Casimir bounds for Fe₅Mn₂ as a 7-site fragment of the honeycomb lattice

Sites 1, 3, 4, 6, 7 are Fe³⁺ (s = 5/2); sites 2, 5 are Mn³⁺ (s = 2). H = Σ J Sᵢ·Sⱼ over 6 bonds (model values, cm⁻¹):
J = 20 on 2–4, 4–5
J = 10 on 1–2, 2–3, 5–6, 5–7
Bound E₀, the lowest of its 194,400 energies, by splitting H into solvable pieces.

Bounds, including those in the coupled state's steps, are rounded outwards (lower ones down, upper ones up). Gaps, the slack and its shares come from the printed numbers.

If H is a sum of pieces, E₀ is at least the sum of their lowest eigenvalues. S(A) sums the spins on the sites A, so S(A)² = Σ s(s+1) + 2Σ Sᵢ·Sⱼ. Two such spins of sizes a and b, coupled to c (written a ⊗ b → c), have S(A)·S(B) = [c(c+1) − a(a+1) − b(b+1)]/2. Images are under the 8 symmetries generated by (6 7), (1 3) and (1 6)(2 5)(3 7).

Minimizing each bond, E₀ ≥ −4×10×2×(5/2 + 1) − 2×20×2×(5/2 + 1) = −560. That would need S₂·S(1,3,4) = −3×7 = −21, below its minimum −17.

A star is a site with some of its neighbours. A linear program shares the couplings among stars:
  10 S₂·S(1,3,4) ≥ −10×2×(15/2 + 1) = −170; likewise S₅·S(4,6,7)
  10 S₄·S(2,5) ≥ −10×(5/2)×(4 + 1) = −125
Pairs in several pieces get their full J: 2×10 = 20 on 2–4 (and pairs equivalent by symmetry). So E₀ ≥ −2×170 − 125 = −465.

Any state's mean energy bounds E₀ from above. A collinear state with 2, 5 down satisfies every bond and gives −2×100 − 4×50 = −400. In a coupled state Sᵢ acts as gᵢS(A) (projection theorem), with g = 1 at first. Joining A to B adds the energy K times the product S(A)·S(B), where K = Σ J gᵢgⱼ over the bonds between them:
  Align S(1,3,4) to 15/2: g = 1/3.
  Align S(6,7) to 5: g = 1/2.
  S(1,3,4) with S₂, 15/2 ⊗ 2 → 11/2: product (35.75 − 63.75 − 6)/2 = −17, K = 2×10×(1/3) + 20×(1/3) = 40/3, energy −680/3; g scales by (63.75 − 17)/35.75 = 17/13 and −4/13.
  S(1,2,3,4) with S(6,7), 11/2 ⊗ 5 → 21/2: product (120.75 − 35.75 − 30)/2 = 27.5, K = 0, energy 0; g scales by (35.75 + 27.5)/120.75 = 11/21 and 10/21.
  S(1,2,3,4,6,7) with S₅, 21/2 ⊗ 2 → 17/2: product (80.75 − 120.75 − 6)/2 = −23, K = 20×(187/819) + 2×10×(5/21) = 7640/819, energy < −214.554.
So E₀ ≤ −680/3 − 214.554 < −441.22, with S = 17/2.

method | certified E₀ | relative gap to −451.39
6 bonds | ≥ −560.00 | 24%
+ 9 stars | ≥ −465.00 | 3.0%
+ mixtures of S(A)², S(B)², S(A)·S(B) (<0.1 s) | ≥ −465.00 | 3.0%
SDP, ⟨O†O⟩ ≥ 0 for O linear in the spins (7 moments, <0.1 s) | ≥ −579.66 | 28%
SDP, O quadratic (61 moments, <0.1 s) | ≥ −451.96 | 0.13%
collinear | ≤ −400.00 | 11%
coupled | ≤ −441.22 | 2.3%
matrix-product state (25 multiplets kept, S = 17/2, 0.9 s) | ≤ −451.39 | 0

Uncertified ⟨Sᵢ·Sⱼ⟩, averaged over images, in the matrix-product state (coupled state in brackets): −5.46 (−5.57) on 1–2, −5.82 (−5.46) on 2–4. The last split's slack, −451.39 + 465 = 13.61, divides among its pieces by how far their means in that state (from unrounded correlations) exceed their minima:
piece | mean | minimum | share with images
10 S₄·S(2,5) | −116.43 | −125 | 63%
10 S₂·S(1,3,4) | −167.48 | −170 | 37%